Temple's inequality by Wick ordering in two dimensions

(a) A particle in two dimensions has H = −∇² + V with V = x⁴/10 + y⁴ + x² − xy/5 + y² (ħ²/2m = 1). E₀ is its lowest energy. Enclose E₀ from the mean and variance of H in a Gaussian.
(b) As in (a), with V = x⁴/4 + y⁴ + x² − xy/5 + y².

Bounds are rounded outwards (lower ones down, upper ones up), and energy variances are rounded up. Gaps and percentages come from the rounded numbers as printed.

(a) The ground state is unchanged by every reversal of coordinates that keeps V; let E₁ be the next such level. With V₀ = 16x²/9 + 16y²/9,
  V − V₀ = (1/10)(x² − y²/4 − 35/9)² + (159/160)(y² − 20/27)² + (1/20)(xy − 2)² + y²/2 − 2743/1215
V₀'s first such excited state is the one that grows as x² times its Gaussian, at 4/3 + 4/3 + 8/3 + 8/3 = 8, so E₁ ≥ 8 − 2743/1215 > 57/10 = ρ. If E₁ ≥ ρ, then (H − E₀)(H − ρ) ≥ 0, so a state of mean energy η < ρ and variance σ² gives Temple's bounds η − σ²/(ρ − η) ≤ E₀ ≤ η.

If a Gaussian φ² gives x the variance α, the Wick powers :x²: = x² − α, :x³: = x³ − 3αx and :x⁴: = x⁴ − 6αx² + 3α² are orthogonal, with ⟨(:xⁿ:)²⟩ = n!αⁿ. Mixed powers are their products. In them, the constant term of Hφ/φ is η and the rest gives σ².

Take φ = e^(−x²/2 − y²), with variances (1/2, 1/4). Then
  Hφ/φ = x⁴/10 + y⁴ − xy/5 − 3y² + 3
    = (1/10):x⁴: + :y⁴: + (3/10):x²: − (1/5):xy: − (3/2):y²: + 201/80
  σ² = (1/10)²(3/2) + (3/32) + (3/10)²(1/2) + (1/5)²(1/8) + (3/2)²(1/8) ≤ 0.44
with 64% of that from :y²:. So η = 201/80 and E₀ ≥ 201/80 − 0.44/(57/10 − 201/80) = 48439/20400 > 2.374.

Take φ = e^(−3x²/5 − 9y²/10), with variances (5/12, 5/18). Then
  Hφ/φ = x⁴/10 + y⁴ − 11x²/25 − xy/5 − 56y²/25 + 3
    = (1/10):x⁴: + :y⁴: − (19/100):x²: − (1/5):xy: − (43/75):y²: + 2141/864
  σ² = (1/10)²(625/864) + (625/4374) + (19/100)²(25/72) + (1/5)²(25/216) + (43/75)²(25/162) ≤ 0.219
with 65% of that from :y⁴:. So η = 2141/864 and E₀ ≥ 2141/864 − 0.219/(57/10 − 2141/864) > 2.410.

So 2.410 ≤ E₀ ≤ 2.479, a gap of 2.8% of the zero-point energy. Numerically (uncertified) E₀ ≈ 2.4566. On the same scale the lower bounds 2.374 and 2.410 miss it by 3.4% and 1.9%, and the upper bounds 2.513 and 2.479 by 2.3% and 0.91%.

(b) With V₀ = 9x²/4 + 9y²/4,
  V − V₀ = (1/4)(x² − y²/2 − 5/2)² + (15/16)(y² − 1)² + (1/4)(xy − 2/5)² − 127/50
V₀'s first such excited state is the one that grows as x² times its Gaussian, at 3/2 + 3/2 + 3 + 3 = 9, so E₁ ≥ 9 − 127/50 > 32/5 = ρ.

Take φ = e^(−x²/2 − y²), with variances (1/2, 1/4). Then
  Hφ/φ = x⁴/4 + y⁴ − xy/5 − 3y² + 3
    = (1/4):x⁴: + :y⁴: + (3/4):x²: − (1/5):xy: − (3/2):y²: + 21/8
  σ² = (1/4)²(3/2) + (3/32) + (3/4)²(1/2) + (1/5)²(1/8) + (3/2)²(1/8) ≤ 0.755
with 37% of that from :x²:. So η = 21/8 and E₀ ≥ 21/8 − 0.755/(32/5 − 21/8) = 97/40 = 2.425.

Take φ = e^(−5x²/8 − 7y²/8), with variances (2/5, 2/7). Then
  Hφ/φ = x⁴/4 + y⁴ − 9x²/16 − xy/5 − 33y²/16 + 3
    = (1/4):x⁴: + :y⁴: + (3/80):x²: − (1/5):xy: − (39/112):y²: + 6249/2450
  σ² = (1/4)²(384/625) + (384/2401) + (3/80)²(8/25) + (1/5)²(4/35) + (39/112)²(8/49) ≤ 0.224
with 71% of that from :y⁴:. So η = 6249/2450 and E₀ ≥ 6249/2450 − 0.224/(32/5 − 6249/2450) > 2.492.

So 2.492 ≤ E₀ ≤ 2.551, a gap of 2.3% of the zero-point energy. Numerically (uncertified) E₀ ≈ 2.5334. On the same scale the lower bounds 2.425 and 2.492 miss it by 4.3% and 1.6%, and the upper bounds 2.625 and 2.551 by 3.6% and 0.69%.